Two qubits with XX coupling, and two modes with transverse coupling

With Pauli matrices X, Y, Z and untruncated oscillators a and b, in units of a's quantum,
H = 0.5(Z₁ + Z₂) − 0.5X₁X₂ + a†a + 2b†b + (0.5X₁ + 0.25X₂)(a + a†) + 0.3X₁(b + b†).
Bound the ground energy E from below, by sums of squares and by constraints on the ground state's moments.

Bounds are rounded outwards (lower ones down, upper ones up). Gaps and percentages come from the printed numbers, unless stated otherwise.

H is real and commutes with Z₁Z₂(−1)^(a†a + b†b). A Ritz state with up to 10 quanta gives E ≤ −1.46322594, which is S ≈ 0.345 below the uncoupled level at −1.118. Dropping the squares A†A with A = 0.5X₁ + 0.25X₂ + a and 2A†A with A = 0.15X₁ + b leaves −0.3575 + 0.5(Z₁ + Z₂) − 0.75X₁X₂, so E ≥ −1.6075, a gap of 0.42 S.

Any other squares A†A may be dropped too, if what remains acts on the qubits alone. Letting A combine a, a†, b, b† and qubit operators of the same symmetry gives −1.4875, closing 83% of that gap. Further terms in A, the best pair first, with the runners-up in brackets:
X₁X₂a and X₁X₂a†: −1.4677, 97% closed (in their place, the pair with Z₁Z₂a would reach about −1.4695 and that with Y₁Y₂a −1.4706).
X₁X₂b and X₁X₂b†: −1.4645, 99% closed (in their place, the pair with iY₁X₂b would reach about −1.4647 and that with Z₁b −1.4650).
Z₂b and Z₂b†: −1.46394, 99.5% closed (in their place, the pair with iX₁Y₂b would reach about −1.46394 and that with Z₁b −1.46395).

Pruned and rounded, such a certificate is H = R + Σ Qᵢⱼvᵢ†vⱼ, with Q positive semidefinite and given by its lower triangle:
v = (X₂, iY₂, iY₁Z₂, iZ₁Y₂, a, a†, b, X₁X₂a, X₁X₂a†, X₁X₂b),
Q = [0.615; −0.25, 0.329; 0, −0.158, 0.119; 0, 0.25, −0.18, 0.285; 0.135, −0.147, 0.077, −0.112, 0.137; 0.115, −0.147, 0.071, −0.11, 0.066, 0.068; 0, 0, −0.067, 0.043, −0.172, −0.002, 0.893; 0.613, −0.156, −0.074, 0.116, 0.07, 0.072, −0.012, 0.719; −0.113, 0.156, −0.076, 0.122, −0.072, −0.07, −0.001, −0.066, 0.076; 0.3, 0, −0.043, 0.067, 0.012, 0.001, 0, 0.172, 0.002, 1.107].
Expanding reproduces H's terms with oscillators, for example:
X₁a: 0.613 − 0.113 = 0.5
X₂a: 0.135 + 0.115 = 0.25
X₁b: 0.3
a†a: 0.137 + 0.068 + 0.719 + 0.076 = 1
b†b: 0.893 + 1.107 = 2
iY₂a: 0.147 − 0.147 = 0
X₁Z₂a: 0.156 − 0.156 = 0
iY₁Z₂a: −0.077 + 0.071 − 0.116 + 0.122 = 0
iZ₁Y₂a: 0.074 − 0.076 + 0.112 − 0.11 = 0
iY₁Z₂b: 0.067 − 0.067 = 0
What remains is R = −1.492, so E ≥ −1.492. This short version closes 80% of the first gap.

Allowing every A that is linear in the oscillators is the same as minimizing ⟨H⟩ over moments of degree 2 with all ⟨A†A⟩ ≥ 0, and gives −1.4632358. An eigenstate also has ⟨[H, O]⟩ = 0, which that optimum violates. Of the most violated cases, these four gain most, with shares from unrounded bounds:
[H, X₁X₂b²] = −0.6X₂b − 4X₁X₂b² + i(X₁Y₂b² + Y₁X₂b²) has the mean 0.0013. Imposed alone, it closes 1.4% of what is left.
[H, Z₁X₂a] = −0.25Z₁ − 0.5iY₁X₂ + iY₁a − Z₁X₂a + iZ₁Y₂a − i(Y₁X₂a² + Y₁X₂a†a) − 0.6i(Y₁X₂ab + Y₁X₂b†a) has the mean 5.2e-4. Imposed alone, it closes under 1% of what is left.
[H, iY₁a] = −0.5Z₁ − 0.25iY₁X₂ + X₁a − iY₁a + Z₁X₂a − Z₁a² − Z₁a†a − 0.6(Z₁ab + Z₁b†a) has the mean −5.3e-4. Imposed alone, it closes under 1% of what is left.
[H, X₁X₂ab] = −0.3X₂a − 0.25X₁b − 0.5X₂b − 3X₁X₂ab + i(X₁Y₂ab + Y₁X₂ab) has the mean −3.3e-4. Imposed alone, it closes under 1% of what is left.
A ground state has ⟨O†[H, O]⟩ ≥ 0 as well, since O cannot lower its energy. The cases that limit the fourth moments are
O = a²: ⟨X₁a†²a + 0.5X₂a†²a + 2a†²a²⟩ ≤ 0.
O = ab: ⟨0.3X₁a†b†a + 0.5X₁a†b†b + 0.25X₂a†b†b + 3a†b†ab⟩ ≤ 0.
O = b²: ⟨0.6X₁b†²b + 4b†²b²⟩ ≤ 0.

In the table O runs over the products whose commutator fits the degree, and ⟨Oᵢ†[H, Oⱼ]⟩ is a positive matrix.
constraints | moments | lower bound | gap/S | time
degree 2: squares | 65 | −1.4632358 | 2.9e-5 | 10 ms
and [H, O] | 65 | −1.4632300 | 1.2e-5 | 20 ms
and O†[H, O] | 65 | −1.4632299 | 1.1e-5 | 60 ms
degree 4: squares alone | 291 | −1.4632358 | 2.9e-5 | 0.2 s
and O†[H, O] for O = a², ab, b² | 291 | −1.4632271 | 3.4e-6 | 0.2 s
and [H, O] | 291 | −1.46322628 | 9.9e-7 | 0.3 s
and O†[H, O] | 291 | −1.46322624* | 8.7e-7 | 0.8 s
*Proved, but the solver was too inaccurate to tell whether these constraints give more.
Squares of degree 4 alone gain nothing, as their quartic terms cannot cancel. The solver's residuals are bounded with the ground state's ‖aᵏψ‖ ≤ 0.75ᵏ and ‖bᵏψ‖ ≤ 0.15ᵏ, which follow from taking those powers for O. Maximizing ⟨H⟩ under the last row's constraints gives E ≤ −1.4632256 with no trial state.

With ⟨H⟩ held below the Ritz bound, the sixth row encloses these moments of the equal mixture of ground states:
moment | first row's optimum (uncertified) | proved
⟨Z₁⟩ | −0.606 | [−0.6057, −0.6056]
⟨Z₂⟩ | −0.691 | [−0.6908, −0.6906]
⟨X₁X₂⟩ | 0.662 | [0.6618, 0.6619]
⟨X₁a⟩ | −0.505 | [−0.5048, −0.5047]
⟨X₂a⟩ | −0.461 | [−0.4612, −0.4611]
⟨X₁b⟩ | −0.123 | [−0.1226, −0.1225]
⟨a²⟩ | 0.368 | [0.3676, 0.3677]
⟨a†a⟩ | 0.294 | [0.2934, 0.2935]
⟨b†b⟩ | 0.016 | [0.0156, 0.0157]